Certified correlations of the spin-(½, 1) Heisenberg cross-coupled ladder with single-ion anisotropy

Each cell n ∈ ℤ has spins aₙ and bₙ of lengths ½ and 1 (ħ = 1), and

H = Σₙ [aₙ·aₙ₊₁ + bₙ·bₙ₊₁ + 0.75 (aₙ·bₙ + aₙ·bₙ₊₁ + bₙ·aₙ₊₁) − 0.25 (bᶻₙ)²].

Bound the mean of O = aₙ·aₙ₊₁, averaged over n, in every ground state, and then other correlations.

Bounds, including those on probabilities, are rounded outwards (lower ones down, upper ones up). Widths and probabilities come from the printed bounds.

The spectrum of O runs from −0.75 to 0.25. A matrix-product state of bond dimension χ = 48 has energy at most U = −2.3393 per cell. A ground state of H is a trial state for H + tΣₙO, so if that operator's energy is at least L(t), then t⟨O⟩ ≥ L(t) − U.

For t = −1, that operator is the sum of the translates of

K = 0.45 b₁·b₂ + 0.55 b₂·b₃ + 1.15 a₂·b₂ − 0.4 a₃·b₃ + 0.75 a₂·b₃ + 0.5 b₁·a₂ + 0.25 b₂·a₃ + 0.05 (bᶻ₁)² − 0.1 (bᶻ₂)² − 0.2 (bᶻ₃)².

The lowest sectors of K begin at −2.302 for total Sᶻ = 0, −2.333 for ±1 and −2.323 for ±2. So ⟨O⟩ ≤ (−2.333 + 2.3393)/(−1) ≤ −0.006.

Averaged over translations, any state's density matrix on the consecutive sites b₁, a₂, b₂, a₃, b₃, a₄, b₄ (written b₁…b₄) has equal marginals on its first and last five spins. Minimizing the energy over all such matrices, at round values of t picked with hindsight from the optimization below, gives:

t | L(t) | ⟨O⟩
−2 | −2.206 | ≤ −0.066
−1 | −2.155 | ≤ −0.184
−0.5 | −2.299 | ≤ −0.080
2 | −3.339 | ≥ −0.500
5 | −4.766 | ≥ −0.486
10 | −7.226 | ≥ −0.489

With t optimized for each side, and shown rounded, the interval closes as follows. Each row rests on separate certificates, which are not printed. At infinite t, H drops out, which leaves a bound on O alone, such as an end of its spectrum. Widths are fractions of the operator's spectral range.

best cluster tried of each length, by L(0) | L(0) | best t (lower, upper) | ⟨O⟩ | width | time
a₁…b₂ | −3.171 | ∞, −2.9 | −0.75 to 0.194 | 94% | 0.1 s
b₁…b₃ | −2.662 | ∞, −1.175 | −0.75 to −0.027 | 72% | 0.2 s
a₁…b₃ | −2.480 | 4.9488, −1.074 | −0.486 to −0.184 | 30% | 0.4 s
b₁…b₄ | −2.479 | 4.8, −1.098 | −0.486 to −0.186 | 30% | 3 s

Without any U, b₁…b₄ allows −0.501 to 0.25; with U = −1.87499 (χ = 1), −0.501 to 0.162; with U = −2.162 (χ = 2), −0.501 to −0.039; with U = −2.305 (χ = 4), −0.492 to −0.155.

The same method bounds other means. The last two columns, from the density matrix that gives L(0) and from the trial state, are uncertified.

operator | spectral range | proved on b₁…b₄ | width | at L(0) | trial state
aₙ·aₙ₊₁ | 1 | −0.486 to −0.186 | 30% | −0.384 | −0.360
bₙ·bₙ₊₁ | 3 | −1.485 to −1.149 | 11% | −1.379 | −1.295
aₙ·bₙ | 1.5 | 0.192 to 0.5 | 21% | 0.484 | 0.485
aₙ·bₙ₊₁ | 1.5 | −0.861 to −0.215 | 43% | −0.600 | −0.565
(bᶻₙ)² | 1 | 0.480 to 0.926 | 45% | 0.718 | 0.801
aᶻₙbᶻₙ | 1 | −0.035 to 0.412 | 45% | 0.197 | 0.286
aˣₙbˣₙ + aʸₙbʸₙ | 1.414 | 0.037 to 0.506 | 33% | 0.287 | 0.199
bᶻₙaᶻₙ₊₁ | 1 | −0.425 to 0.004 | 43% | −0.232 | −0.304
bˣₙaˣₙ₊₁ + bʸₙaʸₙ₊₁ | 1.414 | −0.599 to −0.032 | 40% | −0.368 | −0.261

These averages over n have consequences. The spins bₙ and bₙ₊₁ are entangled for at least some n, as −1.149 < −1, the limit for separable states. The term 0.75 aₙ·bₙ has a positive mean energy, at least 0.144. The spins aₙ and bₙ₊₁ add up to ½ with mean probability 47.6 to 90.8%. The spin bₙ has z component 0 with mean probability 7.4 to 52.0%. The signs of ⟨aᶻₙbᶻₙ⟩ and ⟨bᶻₙaᶻₙ₊₁⟩ stay open.